Extending a lower bound as orbitals are added: 6 electrons in 5 orbitals of glyoxylic acid with its O5–H7 bond stretched to 1.10 Å

Glyoxylic acid (C₂H₂O₃, SMILES O=CC(=O)O, with its heavy atoms numbered from the left), with its O5–H7 bond stretched from 0.97 to 1.10 Å. Bond lengths in Å: C3–O4 1.20. We keep 6 electrons in 5 localized RHF/6-31G* orbitals, and freeze the other 32. Filled in the mean field: 1 = p(O5), 2 = π(C3–O4), 3 = σ(O5–H7). Empty: 4 = π*(C3–O4), 5 = σ*(O5–H7).

Let a_p and b_p remove an up and a down electron from orbital p, and E_pq = a_p†a_q + b_p†b_q. Then H = Σ h_pq E_pq + ½ Σ (pq|rs) (E_pq E_rs − δ_qr E_ps) is defined by these rounded integrals, with h_pq = h_qp and (pq|rs) = (qp|rs) = (rs|pq). Any others are set to zero. That can drop small repulsion integrals, apart from their mean field, which we add to h. With that and the rounding, this H is only a model of the active space. Energies are in millihartree.
h11 = −3009, h22 = −2205, h33 = −3369, h44 = −1978, h55 = −2249, h12 = −53, h14 = 210, h24 = −80, h35 = −430
(11|11) = 716, (11|22) = 273, (11|33) = 607, (11|44) = 377, (11|55) = 508, (22|22) = 608, (22|33) = 249, (22|44) = 508, (22|55) = 230, (33|33) = 791, (33|44) = 321, (33|55) = 668, (44|44) = 548, (44|55) = 284, (55|55) = 656
(12|12) = 8, (13|13) = 48, (14|14) = 56, (15|15) = 20, (24|24) = 138, (34|34) = 6, (35|35) = 179, (45|45) = 3
(11|14) = −114, (11|24) = 56, (11|35) = 163, (22|12) = −15, (22|14) = 59, (22|24) = −99, (22|35) = 16, (33|12) = −3, (33|14) = −100, (33|24) = 37, (33|35) = 97, (44|12) = 10, (44|14) = 46, (44|24) = 21, (44|35) = 50, (55|12) = −3, (55|14) = −78, (55|24) = 27, (55|35) = 3
(12|14) = 7, (12|24) = 30, (12|35) = −2, (13|15) = 25, (13|23) = −2, (13|25) = −2, (13|34) = −16, (13|45) = −10, (14|24) = −2, (14|35) = −43, (15|34) = −9, (15|45) = −7, (24|35) = 16, (34|45) = 4

We have numbered the empty orbitals roughly in order of falling occupation, from a preliminary diagonalization of the whole active space. We begin with orbitals 1 to 4, dropping every term of H that has another, and then bring back orbital 5. H, E₀, the operators and the sums over orbitals always refer to the orbitals kept so far.

E₀ is the lowest energy of this finite-basis H for 6 electrons with total spin 0. ⟨H⟩ is linear in the moments γ_pq = ⟨E_pq⟩ and Γ(pq|rs) = ⟨E_pq E_rs⟩ − δ_qr γ_ps, the spin-free one- and two-electron reduced density matrices (RDMs). As H is real, we can take the state to be real, with γ_pq = γ_qp and Γ(pq|rs) = Γ(rs|pq) = Γ(qp|sr). Minimizing ⟨H⟩ over all values of the moments that meet a chosen set of necessary conditions is a semidefinite program, and gives a lower bound (the variational 2-RDM method, or bootstrap).

Our operators are the excitations E_pq, the triplet excitations M_pq = √6 b_p†a_q, the singlet pairs S_pq = b_q a_p + b_p a_q, the triplet pairs T_pq = √6 a_q a_p, the hole pairs S† and T†, and c_p = √2 a_p and c†. The square roots only clear fractions. Averaging a state over all directions of its spin leaves γ and Γ unchanged, so we always do so, for trial states too. Then γ and Γ determine the averages of our operators' products. Normal ordering gives
⟨E_pq†E_rs⟩ = δ_pr γ_qs + Γ(qp|rs)
⟨M_pq†M_rs⟩ = 3δ_pr γ_qs − Γ(qp|rs) − 2Γ(qs|rp)
⟨S_pq†S_rs⟩ = Γ(pr|qs) + Γ(ps|qr)
⟨T_pq†T_rs⟩ = Γ(pr|qs) − Γ(ps|qr)
For holes, add 2δ_pq w_rs + 2δ_rs w_pq − δ_ps w_rq − δ_rq w_ps to each Γ(pq|rs), where w = δ − γ.

The N-representability conditions that we impose are:
- Sum rules, two for the number of electrons and one for the total spin: Σ γ_pp = 6, Σ_r Γ(pq|rr) = 5γ_pq and Σ_r Γ(pr|rq) = −γ_pq.
- Box bounds: 0 ≤ γ_pp ≤ 2, 0 ≤ Γ(pp|qq) ≤ 4, and any other γ is within ±1 and Γ within ±2.
- ⟨A†A⟩ ≥ 0 for each single operator A above.
- The square O†O has ⟨O†O⟩ ≥ 0 for every real combination O of the operators in a chosen basis, so that their moment matrix ⟨A†B⟩ is positive semidefinite. It has a block for each type of operator, and the constant 1 counts as type E. Complete blocks give the P (S, T), Q (S†, T†) and G (E, M) conditions. With only two holes, as at the start, Q alone would already be exact.

This H is small enough to diagonalize, so we do that first. To make a trial state, we take the main kets of the exact lowest state, and optimize and round their amplitudes. This trial state, which we don't normalize, gives an upper bound. In its kets, pq creates the singlet pair a_p†b_q† + a_q†b_p†, and pp creates a_p†b_p†.
ψ = 100|11 22 33⟩ − 14|11 33 44⟩ − 4|22 33 44⟩ + 3|11 24 33⟩
Its energy is U ≈ −10668.674, and its correlation energy, counted from its first ket, is 22. The orbitals hold 2.00, 1.96, 2.00 and 0.04 electrons. By the gap we mean U minus the lower bound, and by a gain or loss a rise or fall of the lower bound. We also solve with complete blocks beforehand, and use that bound and E₀ to judge our progress and decide when to stop.

We start with the operators that come nearest to annihilating ψ, those whose ⟨A†A⟩ in ψ is under 0.2 times its average over all states with this number and spin:
Block E: all but the constant, E11, E22, E33, E41, E42 and E43
Block M: all but M41, M42 and M43
Block S: S14, S24, S34, S44
Block S†: all but S44†
Block T: T14, T24, T34
Block c: c4
Block c†: all but c4†
The bound is then −11055.

At each step we look for single operators or small groups that would rule out the current minimizer, and shortlist them, mainly by cheap estimates that use ψ. We try each candidate by solving again, and keep the one that raises the bound most per operator. Those that we show or work through are picked afterwards: the winner, and a sample that favours large gains and violations. Choices are made before rounding, and ties or very near ties are broken arbitrarily. Gains, losses and computed bounds follow from the rounded gaps, so a very small gain or loss shows as zero. Moments, matrix entries, weights and other diagnostics are each rounded from unrounded values, so they can disagree in the last digits, or show as zero when small. Numbers are computed in floating point unless they are called proved. Proved bounds are rounded outwards, and the windows between them come from the printed numbers, as do percentages. By the minimizer we mean the optimal moments, taken near their analytic centre if they aren't unique.

The dual solution is a certificate: it writes ⟨H⟩ as the bound plus nonnegative terms, such as weighted squares. A term's slack is its value in ψ, so the slacks add up to the gap and show where the bound, or ψ, falls short. In a tight certificate, an operator's square can therefore have a large weight only if the operator nearly annihilates ψ. A certificate's split into squares isn't unique, so squares that we quote in different places can come from different splits.

Step 1. The gap is 386. We try 16 candidates, and show 9.
Terms with most slack, taking at most one from each block: 138(2 + Γ(24|24)) has 238; 56(2 + Γ(14|14)) has 108.
(a) The minimizer has Γ(24|24) = −2 (−0.27 in ψ; coefficient 138 in ⟨H⟩, counting every term with this moment), Γ(22|22) = 2 and Γ(44|44) = 0. For O = S44 + 0.6 S22,
⟨O†O⟩ = 2Γ(44|44) + 0.72Γ(22|22) + 2.4Γ(24|24) = 0.00 + 1.44 − 4.80 = −3.36, against 0.84 in ψ.
Adding S22 would constrain Γ(24|24), whose box-bound term has slack 238. It gains 253.
(b) The minimizer has Γ(14|14) = −2 (−0.08 in ψ; coefficient 56 in ⟨H⟩), γ11 = 2, γ44 = 0, Γ(11|44) = 0 and Γ(14|41) = 0. For O = M14 − 0.6 M41,
⟨O†O⟩ = [3γ44 − 2Γ(11|44) − Γ(14|41)] + 0.36[3γ11 − 2Γ(11|44) − Γ(14|41)] + 3.6Γ(14|14) = 0.00 + 2.16 − 7.20 = −5.04, against 1.8 in ψ.
Adding M41 would constrain Γ(14|14) and Γ(14|24), whose box-bound terms have slack 108 + 8 = 116. It gains 117.
(c) The minimizer has Γ(14|24) = 2 (0.00 in ψ; coefficient −4 in ⟨H⟩) and Γ(14|14) = −2 (−0.08 in ψ; coefficient 56 in ⟨H⟩). For A = S11†, B = S12† and C = S44†,
⟨A†A⟩ = 4 − 4γ11 + 2Γ(11|11) = 0
⟨A†B⟩ = −2γ12 + 2Γ(11|12) = 0, ⟨B†B⟩ = 2 − γ11 − γ22 + Γ(11|22) + Γ(12|21) = 0
⟨A†C⟩ = 2Γ(14|14) = −4, ⟨B†C⟩ = 2Γ(14|24) = 4, ⟨C†C⟩ = 4 − 4γ44 + 2Γ(44|44) = 4
So O = A − B + C has ⟨O†O⟩ = −12, against 3.6 in ψ.
Adding S44† would constrain Γ(24|24), Γ(14|14), Γ(34|34) and Γ(14|24), whose box-bound terms have slack 238 + 108 + 12 + 8 = 366. It gains 386.
Gains from other candidates: E42 → 245; M42 → 263; M43 → 12; S11 → 108; S11, S12 and S22 → 370; S12, S22 and S33 → 273.
We keep S44†, which puts a singlet pair into π*(C3–O4). To see why S22† and S44† go together, note that S22†|11 33 44⟩ = S44†|11 22 33⟩. These kets have amplitudes −14 and 100 in ψ, so they cancel in S22† + 0.14 S44†. Its square averages to 0 in ψ, against 0.077 for S22† alone. The new certificate has S44† in the square of S22† + 0.41 S11† + 0.16 S44† + 0.04 S33† + …, with weight 217, and its cross terms with S44† supply all of the coefficient 138 of Γ(24|24) in ⟨H⟩.

With 1 operator added, the gap is 0.272. We stop here, and accept this gap against the 0.272 that complete blocks would leave. We try removing each operator in turn, and drop 28 that add little. We keep these, with a gap of 0.276:
Block E: E31, E34
Block M: M11, M12, M22, M24, M44
Block S†: all but S23†

The sum-of-squares certificate for the conditions that we chose, rounded to rational numbers and verified in exact arithmetic, proves E₀ ≥ −10668.951.

With the trial state, we have proved −10668.951 ≤ E₀ ≤ −10668.674, a window of 0.277, or 1.3% of ψ's correlation energy. Our earlier diagonalization gave E₀ ≈ −10668.947, so the lower bound is off by 0.004 and the upper by 0.273.

Now bring back orbital 5, σ*(O5–H7). That can lower E₀, so the last lower bound need not hold.

As before, we first diagonalize H, solve with complete blocks, and make a trial state:
ψ = 500|11 22 33⟩ − 72|11 33 44⟩ − 52|11 22 55⟩ − 17|22 33 44⟩ + 16|11 24 33⟩ + 9|14 22 35⟩ + 8|11 44 55⟩ − 6|11 22 35⟩ − 6|22 33 55⟩ − 5|11 24 35⟩ − 5|12 33 44⟩ + 4|11 35 44⟩ − 4|13 22 45⟩ − 3|22 35 44⟩ − 2|11 24 55⟩ + 2|14 22 55⟩
Its energy is U ≈ −10691.901, and its correlation energy, counted from its first ket, is 45. The orbitals hold 2.00, 1.96, 1.98, 0.05 and 0.02 electrons, each rounded separately.

With the basis that we have, the bound is −13576.

No operator in the basis acts on the new orbital yet. So for as long as box bounds account for over 30% of the gap, we try whole classes of operators that do, and keep the class that gains most per operator if it closes at least a fifth of the gap. The gap is 2884.
Terms with most slack: 176(2 − Γ(35|55)) has 351; 179(2 + Γ(35|35)) has 321; 152(2 + Γ(11|35)) has 298.
The off-diagonal moments that lower the minimizer's energy most, relative to ψ, are Γ(11|35) = −2 (−0.05 in ψ; coefficient 326 in ⟨H⟩), Γ(33|35) = −2 (−0.03 in ψ; coefficient 194 in ⟨H⟩) and γ35 = 0.40 (−0.02 in ψ; coefficient −860 in ⟨H⟩).
add | gain
E15, E25, E35, E45 | 220
E15, E25, E35, E45, E51, E52, E53, E54, E55 | 1119
E51, E52, E53, E54 | 195
M15, M25, M35, M45 | 370
M15, M25, M35, M45, M51, M52, M53, M54, M55 | 1194
M51, M52, M53, M54 | 184
S15, S25, S35, S45, S55 | 374
S15†, S25†, S35†, S45†, S55† | 1440
T15, T25, T35, T45 | 88
T15†, T25†, T35†, T45† | 194
We keep S15†, S25†, S35†, S45† and S55†.

The gap is 1444.
Slack in each block or other part of the certificate, leaving out any that rounds to zero: box bounds 1378, single operators 9, E 3, M 2, S† 52.
Off the diagonal, the energy is lowered most by γ35 = 0.66 (−0.02 in ψ; coefficient −860 in ⟨H⟩), Γ(11|35) = −1.38 (−0.05 in ψ; coefficient 326 in ⟨H⟩) and Γ(14|55) = 2 (0.00 in ψ; coefficient −156 in ⟨H⟩).
add | gain
E15, E25, E35, E45 | 167
E15, E25, E35, E45, E51, E52, E53, E54, E55 | 646
E51, E52, E53, E54 | 574
M15, M25, M35, M45 | 459
M15, M25, M35, M45, M51, M52, M53, M54, M55 | 497
M51, M52, M53, M54 | 131
S15, S25, S35, S45, S55 | 40
T15, T25, T35, T45 | 290
T15†, T25†, T35†, T45† | 197
We keep E51, E52, E53 and E54.

We try the classes once more, but the one that gains most per operator would close less than a fifth of the gap, so we leave it out.

Step 1. The gap is 870. We try 30 candidates, and show 15.
(a) The minimizer has Γ(12|24) = 1.97 (0.00 in ψ; coefficient 60 in ⟨H⟩), γ22 = 1.74, γ44 = 0.53, Γ(11|44) = 0.96, Γ(14|22) = −2, Γ(14|41) = −0.53 and Γ(22|22) = 1.57. For O = M14 + 0.9 M22,
⟨O†O⟩ = [3γ44 − 2Γ(11|44) − Γ(14|41)] + 0.81[3γ22 − 3Γ(22|22)] − 1.8[2Γ(12|24) + Γ(14|22)] = 0.20 + 0.41 − 3.49 = −2.88, against 0.02 in ψ.
Adding M14 would constrain Γ(14|22), whose box-bound term has slack 31. It gains 186.
(b) The minimizer has Γ(14|35) = 1.21 (0.08 in ψ; coefficient −86 in ⟨H⟩), γ33 = 1.65 and Γ(35|53) = −0.49. For O = E14 − 0.6 E53,
⟨O†O⟩ = [γ44 + Γ(14|41)] + 0.36[γ33 + Γ(35|53)] − 1.2Γ(14|35) = 0.00 + 0.42 − 1.45 = −1.03, against 0.62 in ψ.
Adding E14 gains 24.
(c) The minimizer has Γ(11|22) = 2.75, Γ(12|21) = −1.25, Γ(22|44) = 0.56 and Γ(24|42) = −0.25. For O = T24 − 0.7 T12,
⟨O†O⟩ = [Γ(22|44) − Γ(24|42)] + 0.49[Γ(11|22) − Γ(12|21)] − 1.4[Γ(12|24) − Γ(14|22)] = 0.81 + 1.96 − 5.56 = −2.79, against 2.9 in ψ.
Adding T12 and T24 would constrain Γ(14|22), whose box-bound term has slack 31. They gain 60.
Gains from other candidates: E23 → 10; E24 → 45; E24 and E35 → 120; E32 → 131; E42 → 22; E43 → 7; M35 → 93; M41 → 55; S23† → 67; T12† and T24† → 357; T13† and T15† → 208; T23† and T25† → 204.
We keep M14, which moves an electron from π*(C3–O4) to p(O5) and flips its spin. Since M14 puts an electron into the nearly full p(O5), it nearly annihilates ψ, and its square averages to only 0.0080 there. The new certificate has M14 in the square of M14 + 0.89 M22 + 0.33 M11 − 0.11 M12 + …, with weight 75, and its cross terms with M14 supply 34 of the coefficient 112 of Γ(11|24) in ⟨H⟩.

Step 2. The gap is 684. We try 29 candidates.
Off the diagonal, the energy is lowered most by Γ(11|35) = −0.92 (−0.05 in ψ; coefficient 326 in ⟨H⟩), Γ(14|55) = 1.62 (0.00 in ψ; coefficient −156 in ⟨H⟩) and Γ(14|22) = −2 (0.00 in ψ; coefficient 118 in ⟨H⟩).
As a check, we then solve for each operator not yet in block E, with these gains: the constant → 0; E11 → 0; E12 → 5; E13 → 10; E14 → 2; E15 → 5; E21 → 5; E22 → 10; E23 → 8; E24 → 32; E25 → 8; E32 → 135; E33 → 0; E35 → 0; E41 → 0; E42 → 19; E43 → 4; E44 → 0; E45 → 5; E55 → 0.
And for each not yet in block M: M13 → 0; M15 → 0; M21 → 106; M23 → 0; M25 → 0; M31 → 0; M32 → 0; M33 → 21; M34 → 0; M35 → 82; M41 → 10; M42 → 56; M43 → 0; M45 → 0; M51 → 0; M52 → 0; M53 → 77; M54 → 0; M55 → 21.
And for each not yet in block S†: S23† → 94.
The best of these is also the best of our candidates. We keep E32, which moves an electron from π(C3–O4) to σ(O5–H7). Since E32 puts an electron into the nearly full σ(O5–H7), it nearly annihilates ψ, and its square averages to only 0.024 there. The new certificate has E32 in the square of E32 + 0.38 E52 − 0.23 E54 + 0.14 E31 + …, with weight 69.

In tables, O combines the new operators, and perhaps some already in the basis, so that its square has a negative average at the minimizer.

Step 3. The gap is 549. We try 27 candidates, and show 7.
Slack by part: box bounds 266, single operators 7, E 183, M 2, S† 91.
add | O | ⟨O†O⟩ | in ψ | gain
E15 | E32 + 0.9 E15 | −2.7 | 0.02 | 13
E24 | E24 + 0.9 E53 | −2.1 | 1.6 | 37
E44 | E44 + 0.9 E53 | −0.72 | 1.7 | 16
M21 | M21 − 0.9 M24 | −3.2 | 0.23 | 105
M35 | M12 + 0.9 M35 | −2.9 | 0.07 | 10
M41 | M22 + 0.9 M14 + 0.3 M11 + 0.3 M24 + 0.3 M41 | −0.29 | 0.63 | 13
S23† | S23† − 0.9 S15† | −3.4 | <0.01 | 131
We keep S23†, which puts a singlet pair into π(C3–O4) and σ(O5–H7). The new certificate has S23† in the square of S23† − 0.27 S25† + 0.25 S45† + 0.1 S34† + …, with weight 64, and its cross terms with S23† supply all of the coefficient 32 of Γ(24|35) in ⟨H⟩.

If a square averages to −v at the minimizer, forcing it up to zero should raise the bound by about kv²/2, where k is its stiffness. A new operator often gains more than that, since it allows other squares too. One extra solve gives the stiffness of every square: 1/k = gᵀ(∇²Φ)⁻¹g, where g is the gradient of that average with respect to the independent moments, and Φ = −μ Σ log det is the interior-point solver's barrier, summed over the blocks and scalar inequalities, at the central path's point with μ = gap/200. These estimates can be a poor guide, so we leave them out at steps where box bounds account for much of the gap, and out of a step's table, or its set of worked examples, if that has an estimate far above the gap.

Step 4. The gap is 418. We try 25 candidates, and show 10.
Terms with most slack: the square of E51 − 0.82 E31 + 0.35 E34 + 0.31 E54 + … with weight 80 has 166; the square of S14† + 0.39 S44† + 0.29 S11† − 0.18 S12† + … with weight 95 has 50.
(a) The minimizer has Γ(14|22) = −2 (0.00 in ψ; coefficient 118 in ⟨H⟩). For A = E14, B = E22 and C = E11,
⟨A†A⟩ = γ44 + Γ(14|41) = 0.32
⟨A†B⟩ = Γ(14|22) = −2, ⟨B†B⟩ = γ22 + Γ(22|22) = 2.59
⟨A†C⟩ = γ14 + Γ(11|14) = −0.05, ⟨B†C⟩ = Γ(11|22) = 2.72, ⟨C†C⟩ = γ11 + Γ(11|11) = 2.41
So O = A + 0.9B − 0.6C has ⟨O†O⟩ = −3.2, against 0.39 in ψ.
Adding E11, E14 and E22 would give the enlarged matrix the lowest eigenvalue −2.7, whose eigenvector's square has stiffness 84, which suggests a gain of 306. They gain 283, and separately they gain 1, 10 and 0.
(b) The minimizer has Γ(13|45) = 2 (0.00 in ψ; coefficient −20 in ⟨H⟩) and Γ(13|25) = 2 (0.00 in ψ; coefficient −4 in ⟨H⟩). For A = E13, B = E54 and C = E52,
⟨A†A⟩ = γ33 + Γ(13|31) = 0.74
⟨A†B⟩ = Γ(13|45) = 2, ⟨B†B⟩ = γ44 + Γ(45|54) = 0.80
⟨A†C⟩ = Γ(13|25) = 2, ⟨B†C⟩ = γ24 + Γ(25|54) = −0.35, ⟨C†C⟩ = γ22 + Γ(25|52) = 1.31
So O = A − 0.8B − 0.7C has ⟨O†O⟩ = −4.5, against 1.0 in ψ.
Adding E13 would give eigenvalue −2.3 and stiffness 4.8, so we expect 13. It gains 12.
(c) The minimizer has Γ(14|22) = −2 (0.00 in ψ; coefficient 118 in ⟨H⟩) and Γ(12|24) = 1.64 (0.00 in ψ; coefficient 60 in ⟨H⟩). For A = T24† and B = T12†,
⟨A†A⟩ = 6 − 3γ22 − 3γ44 + Γ(22|44) − Γ(24|42) = 0
⟨A†B⟩ = 3γ14 + Γ(12|24) − Γ(14|22) = 3.54, ⟨B†B⟩ = 6 − 3γ11 − 3γ22 + Γ(11|22) − Γ(12|21) = 1.09
So O = A − 0.9B has ⟨O†O⟩ = −5.5, against 0 in ψ.
Adding T12† and T24† would give eigenvalue −3.0 and stiffness 130, so we expect 585, except that a gain can't exceed the gap. They gain 212.
Gains from other candidates: E11 → 1; E15 → 13; E24 → 3; M21 → 73; M41 → 16; M42 → 39; T13, T15 and T45 → 158.
We keep T12† and T24†.

Step 5. The gap is 206.3. We try 25 candidates, and show 9.
Slack by part: box bounds 16, single operators 8, E 128, M 1, S† 53.
Terms with most slack: the square of E31 − 0.57 E51 − 0.46 E34 + 0.1 E54 + … with weight 128 has 82; the square of S13† + 0.76 S15† − 0.44 S34† − 0.41 S23† + … with weight 119 has 24.
(a) The minimizer has Γ(15|23) = −2.00 (0.00 in ψ; coefficient 0 in ⟨H⟩), γ22 = 1.88, γ55 = 0.23, Γ(15|51) = −0.02 and Γ(23|32) = −1.58. For O = E15 + E32,
⟨O†O⟩ = [γ55 + Γ(15|51)] + [γ22 + Γ(23|32)] + 2Γ(15|23) = 0.21 + 0.30 − 4.00 = −3.49, against 0.02 in ψ.
Adding E15 would give eigenvalue −2.6 and stiffness 5.4, so we expect 18. It gains 12.4.
(b) The minimizer has Γ(13|51) = 0.71 (0.02 in ψ; coefficient 50 in ⟨H⟩) and Γ(23|52) = −0.73 (0.02 in ψ; coefficient 0 in ⟨H⟩). For A = M35, B = M11 and C = M22,
⟨A†A⟩ = 3γ55 − 2Γ(33|55) − Γ(35|53) = 0.46
⟨A†B⟩ = −Γ(11|35) − 2Γ(13|51) = −0.70, ⟨B†B⟩ = 3γ11 − 3Γ(11|11) = 0.30
⟨A†C⟩ = −Γ(22|35) − 2Γ(23|52) = 0.60, ⟨B†C⟩ = −Γ(11|22) − 2Γ(12|21) = 0.12, ⟨C†C⟩ = 3γ22 − 3Γ(22|22) = 0.23
So O = A + 0.9B − 0.8C has ⟨O†O⟩ = −1.5, against 0.08 in ψ.
Adding M35 would give eigenvalue −0.76 and stiffness 96, so we expect 28. It gains 54.9.
(c) The minimizer has Γ(15|43) = −1.98 (0.00 in ψ; coefficient −18 in ⟨H⟩), γ33 = 1.76, γ44 = 0.25, Γ(11|33) = 3.33, Γ(13|31) = −1.59, Γ(13|45) = 2, Γ(44|55) = 0.31 and Γ(45|54) = 0.07. For O = M13 − M54,
⟨O†O⟩ = [3γ33 − 2Γ(11|33) − Γ(13|31)] + [3γ44 − 2Γ(44|55) − Γ(45|54)] + 2[Γ(13|45) + 2Γ(15|43)] = 0.21 + 0.06 − 3.92 = −3.65, against 0.15 in ψ.
Adding M13 and M54 would give eigenvalue −1.8 and stiffness 3.5, so we expect 5.7. They gain 3.7, though neither helps alone. The new minimizer satisfies this square mainly by moving Γ(15|43) from −1.98 to −0.14.
Gains from other candidates: E14 → 16.1; E43 → 5.3; E45 → 5.6; M55 → 5.1; S33 and S55 → 9.3; T35† → 7.3.
We keep M35, which moves an electron from σ*(O5–H7) to σ(O5–H7) and flips its spin.

Step 6. The gap is 151.4. We try 22 candidates, and show 7.
Slack by part: box bounds 15, single operators 7, E 82, M 4, S† 43.
add | lowest eigenvector of the enlarged matrix | eigenvalue −v | eigenvector's square in ψ | k | kv²/2 | gain
E15 | 0.7 E15 + 0.5 E32 + 0.5 E34 + 0.09 E51 + … | −2.6 | 0.03 | 6.5 | 22 | 12.0
E45 | 0.7 E45 − 0.6 E31 + 0.3 E54 + 0.08 E51 + … | −1.9 | 0.04 | 3.8 | 6.9 | 4.7
M13, M54 | 0.7 M54 − 0.7 M13 | −1.8 | 0.08 | 4.1 | 6.6 | 4.0
M45, M54 | 0.7 M45 − 0.7 M54 | −3.4 | 0.10 | 0.36 | 2.1 | 0.9
T12, T14, T35 | 0.7 T35 − 0.6 T14 − 0.3 T12 | −4.2 | 0.73 | 1.2 | 11 | 8.5
T14†, T35† | 0.7 T35† − 0.5 T12† − 0.5 T14† − 0.06 T24† | −5.6 | <0.01 | 1.5 | 24 | 16.6
T35† | 0.7 T12† − 0.7 T35† + … | −3.7 | <0.01 | 3.2 | 22 | 7.6
We keep E15, which moves an electron from σ*(O5–H7) to p(O5).

Steps 7 to 14, showing only what we keep:
step | gap | add | O | ⟨O†O⟩ | in ψ | gain
7 | 139.4 | E13 | E13 − E15 | −0.74 | 0.004 | 31.9
8 | 107.5 | E11, E14, E22, E35 | E35 + 0.6 E11 − 0.6 E14 − 0.6 E22 | −1.9 | 0.07 | 64.3
9 | 43.2 | E24 | E24 + E35 + 0.3 E53 | −0.41 | 0.12 | 6.0
10 | 37.2 | E44 | E14 + 0.8 E35 + 0.6 E44 | −0.057 | 0.033 | 6.6
11 | 30.6 | 1 | E44 + 0.8 E22 + 0.7 E14 − 1.5 | −0.043 | 0.025 | 9.8
12 | 20.78 | E41 | E35 − 0.1 E41 + 0.1 E53 | −0.023 | 0.0085 | 6.21
13 | 14.57 | E42 | E24 + E35 + 0.3 E42 + 0.2 E53 | −0.15 | 0.058 | 5.35
14 | 9.22 | E45 | E45 + E54 | −3.7 | 0.07 | 2.54

With 27 operators added, the gap is 6.68. We stop here to keep the program small. We try removing each operator in turn, and drop E52, M14, M35, M44, T12† and T24†, which add little. The gap is then 6.83.

The sum-of-squares certificate for the conditions that we chose, rounded to rational numbers and verified in exact arithmetic, proves E₀ ≥ −10698.73. These are some of its main squares:
weight | operator | slack
329 | E44 + 0.9 E22 + 0.45 E11 − 2.72 + … | 1.0
264 | E35 + 0.4 E11 − 0.32 E14 − 0.58 + … | 0.9
229 | S33† + 0.23 S35† + 0.12 S55† + 0.05 S11† + … | 0.2
195 | S22† + 0.14 S44† + 0.13 S12† − 0.12 S24† + … | 0.02
88 | E24 + 0.15 E42 + 0.13 E11 − 0.14 + … | 0.1
The sum E22 + E44 counts the electrons in π(C3–O4) and π*(C3–O4) together, and that number fluctuates much less than its parts: its variance is 0.0070 in ψ, against 0.089 for E44 alone.

With the trial state, we have proved −10698.73 ≤ E₀ ≤ −10691.90, a window of 6.83, or 15% of ψ's correlation energy. Our earlier diagonalization gave E₀ ≈ −10692.02, so the lower bound is off by 6.71 and the upper by 0.12.

Here is a summary, with the gaps that complete blocks would leave, alone and with the T1 and T2 conditions (⟨O†O + OO†⟩ ≥ 0 for every cubic O):
orbitals | operators kept | gap | with P, Q and G | with T1 and T2 too
4 | 16 | 0.276 | 0.272 | 0.272
5 | 37 | 6.83 | 1.320 | 0.126